A spin-1 Coulomb problem with Rashba coupling, in a Zeeman field

In effective atomic units, H = ½p² + 0.2(S_xp_y − S_yp_x) − 0.2S_z − 1/r, with spin-1 matrices S. Enclose E, the lowest level with J_z = L_z + S_z = 0 and odd parity in z, in the 3D continuum.

Bounds are rounded outwards (lower ones down, upper ones up), and each ε up to which W ≥ 0 is proved is rounded down. Gaps and percentages come from the printed numbers.

Without the attraction, H₀ has the lowest band ½p² − √((0.2p_y)² + (0.2p_x)² + 0.2²). At its minimum the spin lies along the field, and the energy is E₀ = −0.2.

Absorbing the coupling into a matrix gauge field costs at most (0.04 + 0.04)/2, so the diamagnetic inequality in z > 0 gives E ≥ −0.125 − 0.04 − 0.2 = −0.365. Giving 0.41p² to the attraction puts its lowest level in this sector, n = 2, at −0.125/0.82. Then the band of H₀ − 0.41p² starts at −0.2²/0.36 − 0.18·0.2²/0.08 = −181/900. Together, E ≥ −0.35356. From above, the trial function r e^(−λr) with nℓ, m, spin = 2p, 0, 0 has ⟨H⟩ = 0.5λ² − 0.5λ, and λ = 0.5 gives E ≤ −0.125.

To prove E ≥ ε, show that H − ε has no negative eigenvalue. For a share t of the kinetic energy, write H − ε = [t(p² + λ²)/2 − 1/r] + W. The bracket is diagonal in the Sturmians, which are Coulomb functions with the common exponent λ and ⟨1/r⟩ = 1. Its entries are tλn − 1, with n = radial nodes + ℓ + 1, so only the first few are negative. If W ≥ 0, then W ≥ WP(PWP)⁻¹PW for any projector P (Aronszajn), and with P on a few Sturmians that leaves a finite matrix. For one function φ, with w = ⟨s, Wφ⟩ on each Sturmian s, the determinant changes sign, so that one negative eigenvalue is lifted, if ⟨φ, Wφ⟩ + Σw²/(tλn − 1) < 0. Sturmians left out of a table have w = 0.

Take t = 0.82, λ = 0.45 and ε = −0.285. Then the band of H₀ − 0.41p² starts at −0.2²/0.36 − 0.18·0.2²/0.08 = −181/900. That is at least ε + tλ²/2 = −0.201975, so W ≥ 0. For the single Sturmian φ with nℓ, m, spin = 2p, 0, 0, which S_z annihilates,
  Wφ = [0.162/r + 0.18375 + 0.2(S_xp_y − S_yp_x)]φ.
The table has each operator's element between s and φ at λ = 1. By scaling, w is their sum with the weights 0.18375/0.45 ≈ 0.40833 and 0.2, plus 0.162 for s = φ.
s (nℓ, m, spin) | overlap | S_xp_y − S_yp_x | w | tλn − 1 | w²/(tλn − 1)
2p, 0, 0 | 2 | 0 | 0.9787 | −0.262 | −3.656
3p, 0, 0 | −1 | 0 | −0.4083 | 0.107 | 1.558
3d, 1, −1 | 0 | −1 | −0.2000 | 0.107 | 0.3738
3d, −1, +1 | 0 | −1 | −0.2000 | 0.107 | 0.3738
The last column and ⟨φ, Wφ⟩ = 0.9787 add up to −0.37 < 0. That lifts the bracket's only negative entry, so E ≥ −0.285.

Now P takes all Sturmians with n ≤ N. The upper bound is Rayleigh–Ritz's in the same shells, with its own λ, and both are checked in interval arithmetic.
N | functions | λ | t | lower | upper | gap/binding | seconds, given λ
2 | 1 | 0.45 | 0.82 | −0.285 | −0.12 | 2.5 | 0.009
3 | 4 | 0.4 | 0.83 | −0.2693 | −0.2627 | 0.10 | 0.009
4 | 8 | 0.4 | 0.81 | −0.26547 | −0.26489 | 0.0089 | 0.009
6 | 21 | 0.5 | 0.52 | −0.2651601 | −0.2651548 | 8.1e-5 | 0.01
8 | 40 | 0.5 | 0.52 | −0.265157628 | −0.265157612 | 2.5e-7 | 0.01
The binding energy obeys 0.065157612 ≤ E₀ − E ≤ 0.065157628, and relative gaps use its lower end. The earlier lower bounds fall short of the best upper one by 153% (diamagnetic inequality), 136% (shared kinetic energy) and 30% (one-function projection).

Perturbation theory from −1/8 adds −0.04 (ℓ = 2) at second order. Its total, −0.165, is above the best upper bound by 154% of the binding energy.

Keeping only the lowest angular momenta, at N = 6 and the same λ, with t searched afresh:
max ℓ | its weight in ψ at N = 8 (uncertified) | lower | upper
1 | 0.0608 | −0.288 | −0.12
2 | 0.9280 | −0.276 | −0.2630
3 | 0.0090 | −0.26566 | −0.26499
4 | 0.0022 | −0.265190 | −0.2651479

At N = 6 and λ = 0.5, a small t leaves more Sturmians with tλn < 1, and a large t makes W ≥ 0 fail sooner:
t | 1/(tλ) | W ≥ 0 is proved up to ε = | lower
0.05 | 40.0 | −0.20625 | none found
0.1 | 20.0 | −0.21250 | none found
0.3 | 6.67 | −0.23750 | −0.26529
0.52 | 3.85 | −0.26500 | −0.2651601
0.76 | 2.63 | −0.29500 | −0.2951

The best Ritz function's moments (uncertified), with the first trial's in brackets, are ⟨1/r⟩ ≈ 0.137 (0.250), ⟨r⟩ ≈ 8.77 (5.00), ⟨S_xp_y − S_yp_x⟩ ≈ −0.109 (0) and ⟨S_z⟩ ≈ 0.928 (0).

Other levels, bounded the same way:
sector | level | lower | upper | level − E ≥ | ≤
J_z = 1, even in z | 1 | −0.714680 | −0.714673 | −0.449523 | −0.449515
J_z = 0, even in z | 1 | −0.544984 | −0.544961 | −0.279827 | −0.279803
J_z = 2, even in z | 1 | −0.338216 | −0.338215 | −0.073059 | −0.073057

Varying the Zeeman field:
Zeeman field | E₀ | binding at least | at most
0 | −0.02 | 0.139251 | 0.139253
0.1 | −0.1 | 0.084325 | 0.084326
0.2 | −0.2 | 0.065157 | 0.065158
0.4 | −0.4 | 0.059361 | 0.059362
0.8 | −0.8 | 0.057281 | 0.057282